Frustrating spins 5/2 on a square pyramid

All 5 sites have spin s = 5/2. H = Σ J Sᵢ·Sⱼ over 8 bonds:
J = 1 on 1–5, 2–5, 3–5, 4–5
J = −1 on 1–4, 3–4
J = x on 1–2, 2–3
As x rises from 0, bound the first point x* at which the ground state's total spin changes.

Bounds are rounded outwards (lower ones down, upper ones up), and the intercepts and slopes of the states' lines are rounded up. Percentages come from the printed bounds.

Write H = A + xB. For x ≤ 0, Lieb–Mattis applies to the sublattices {1,2,3,4} and {5}, of spins 4×5/2 = 10 and 5/2, so S = 15/2. Let E be the lowest energy with S = 15/2, and F that of the other 12 sectors. Certified diagonalization (<0.1 s) gives, at x = 0:
S | multiplets | energy ≥ | slope ⟨B⟩ ≤
7/2 | 120 | −30.001 | −10.166
9/2 | 115 | −32.501 | −5.499
11/2 | 100 | −35.001 | −0.166
13/2 | 79 | −37.501 | 5.834
15/2 | 56 | −40.001 | 12.501
17/2 | 35 | −31.501 | 12.501
19/2 | 20 | −22.001 | 12.501
21/2 | 10 | −11.501 | 12.501
The 5 sectors left out have energy ≥ −27.501.

Split B into solvable pieces, with S(…) summing spins:
  S₂·S(1,3) ≥ −(5/2)×(5 + 1) = −15
So B ≥ −15. By Weyl, F ≥ −37.501 − 15x while E's state at x = 0 gives E ≤ −39.999 + 12.501x, so x* ≥ 2.498/27.501 ≥ 0.0908.

E and F are concave, so they lie above their chords and below their states' lines ⟨A⟩ + x⟨B⟩. The spin holds while one of E's lines is under F's chords, and has changed once one of F's lines is under E's chords. A coarse scan first finds the spin changed at x = 0.5, so start there.
x = 0.5: E ≥ −33.751 with line −39.999 + 12.501x, and F ≥ −35.444 (S = 9/2) with line −32.355 − 6.175x.
  −39.999 + 12.501x minus F's chord is −2.498 at 0 and 1.6955 at 0.5, so x* ≥ 0.5×2.498/4.1935 ≥ 0.297.
  S = 13/2's line from x = 0, −37.499 + 5.834x, minus E's chord is 2.502 at 0 and −0.831 at 0.5, so x* ≤ 0.5×2.502/3.333 ≤ 0.376.
x = 0.35: E ≥ −35.626 with line −39.999 + 12.501x, and F ≥ −35.53 (S = 13/2) with line −37.445 + 5.475x.
  [0, 0.35] is safe: at worst, at 0.35, −35.623 < −35.530.
  −39.999 + 12.501x minus F's chord is −0.09365 at 0.35 and 1.6955 at 0.5, so x* ≥ 0.35 + 0.15×0.09365/1.78915 ≥ 0.3578.
  −37.445 + 5.475x minus E's chord is 0.09725 at 0.35 and −0.9565 at 0.5, so x* ≤ 0.35 + 0.15×0.09725/1.05375 ≤ 0.3639.
x = 0.367: E ≥ −35.4126 with line −39.9999 + 12.5001x, and F ≥ −35.4362 (S = 13/2) with line −37.441 + 5.4629x.
  −39.9999 + 12.5001x minus F's chord is −0.094865 at 0.35 and 0.0238367 at 0.367, so x* ≥ 0.35 + 0.017×0.094865/0.1187017 ≥ 0.3635.
  −37.441 + 5.4629x minus E's chord is 0.097015 at 0.35 and −0.0235157 at 0.367, so x* ≤ 0.35 + 0.017×0.097015/0.1205307 ≤ 0.3637.

So 0.3635 ≤ x* ≤ 0.3637. The width is 0.055% of the lower end, and Weyl's bound reached 25% of that end. To first order in x, S = 13/2 would cross at (−37.501 + 40.001)/(12.501 − 5.834) ≈ 0.375. Classical spins start to cant near 0.364. Further diagonalization finds a ground state with S = 13/2 at x = 0.365; S = 9/2 at x = 0.5; S = 5/2 at x = 1, 1.5, 2, 3, 5 and 10.